Charge transfer with three strictly correlated electrons on 7 sites of a simple cubic lattice

A finite lattice model has three electrons, at most one per site. The sites are A (1,2,0), B (0,0,1), C (0,1,1), D (0,2,1), E (1,2,1), F (0,3,1), G (1,3,1). The Coulomb pair energy 60/r is rounded to w = 60, 42, 35, 30, 27, 24, 20, 19 at squared distances r² = 1, 2, 3, 4, 5, 6, 9, 10. For 0 ≤ x ≤ 0.4 the mean occupations are ρ = A 0.4 + x, B 0.1 + x, C 0.3, D 0.4, E 1 − x, F 0.4 − x, G 0.4. A plan is a mixture of configurations (lists of occupied sites) with these means, and V(x) is the least mean repulsion of any plan.

The pair energies are
   B  C  D  E  F  G
A 24 35 42 60 35 42
B    60 30 27 20 19
C       60 42 30 27
D          60 60 42
E             42 60
F                60

Lower bounds. For a potential u on the sites, let c be the least of repulsion minus summed u over the 35 configurations. Averaging over a plan gives V(x) ≥ c + Σ u_i ρ_i(x), a line of slope u_A + u_B − u_E − u_F. Each u below is optimal at the stated x, and a configuration that attains c is in brackets.
1. At x = 0, u = (48, 0, 25, 58, 84, 33, 48) has c = 162 − 190 = −28 (ADE) and Σuρ = 166.3 − 69x, so V ≥ 138.3 − 69x.
2. At x = 0.4, u = (42, 0, 26, 48, 67, 19, 34) has c = 111 − 109 = 2 (ABE) and Σuρ = 132 − 44x, so V ≥ 134 − 44x.
3. Lines 1 and 2 cross at x ≈ 0.17, where u = (48, 0, 25, 51, 77, 26, 41) has c = 111 − 125 = −14 (ABE) and Σuρ = 150.9 − 55x, so V ≥ 136.9 − 55x.
4. Lines 2 and 3 cross at x ≈ 0.26, where u = (45, 0, 26, 51, 73, 22, 37) has c = 111 − 118 = −7 (ABE) and Σuρ = 142.8 − 50x, so V ≥ 135.8 − 50x.
5. Lines 3 and 4 cross at x = 0.22, where u = (45, 0, 25, 51, 74, 23, 38) has c = 111 − 119 = −8 (ABE) and Σuρ = 144.3 − 52x, so V ≥ 136.3 − 52x.

Upper bounds. At both ends, and wherever the highest line changes, a plan attains it:
x = 0: 0.2 ADE + 0.2 AEF + 0.2 CEG + 0.2 DEG + 0.1 BEF + 0.1 CEF costs 0.2·162 + 0.2·137 + 0.2·129 + 0.2·162 + 0.1·89 + 0.1·114 = 138.3.
Lines 1 and 3, x = 1.4/14 = 0.1: 0.3 ADE + 0.3 CEG + 0.2 BEF + 0.1 ADG + 0.1 AEF costs 0.3·162 + 0.3·129 + 0.2·89 + 0.1·126 + 0.1·137 = 131.4.
Lines 3 and 5, x = 0.6/3 = 0.2: 0.2 ABE + 0.2 ADE + 0.2 ADG + 0.2 CEG + 0.1 BEF + 0.1 CEF costs 0.2·111 + 0.2·162 + 0.2·126 + 0.2·129 + 0.1·89 + 0.1·114 = 125.9.
Lines 5 and 4, x = 0.5/2 = 0.25: 0.3 ABE + 0.25 ADG + 0.15 CEF + 0.15 CEG + 0.1 ADE + 0.05 BDE costs 0.3·111 + 0.25·126 + 0.15·114 + 0.15·129 + 0.1·162 + 0.05·117 = 123.3.
Lines 4 and 2, x = 1.8/6 = 0.3: 0.3 ABE + 0.3 ADG + 0.1 ACE + 0.1 BDE + 0.1 CEF + 0.1 CEG costs 0.3·111 + 0.3·126 + 0.1·137 + 0.1·117 + 0.1·114 + 0.1·129 = 120.8.
x = 0.4: 0.3 ABE + 0.2 ACG + 0.2 ADG + 0.2 BDE + 0.1 ACE costs 0.3·111 + 0.2·104 + 0.2·126 + 0.2·117 + 0.1·137 = 116.4.
Mixing neighbouring plans attains it in between, so V is exact throughout. Its greatest sag below its end-to-end chord is 1.45, and relative to that the largest gap was 70% with 2 lines, 15% with 3 and 4.1% with 4.

At a kink two potentials are optimal, so their difference stops a combination of counts n from fluctuating:
x | slope | in every optimal plan
0.1 | −69 → −55 | n(ABC) = 1
0.2 | −55 → −52 | n(BCD) = 1
0.25 | −52 → −50 | 2n(C) + n(ABD) = 2
0.3 | −50 → −44 | n(BC) − n(E) = 0
For any bias b between −69 and −55, V(x) − bx is least at x = 0.1.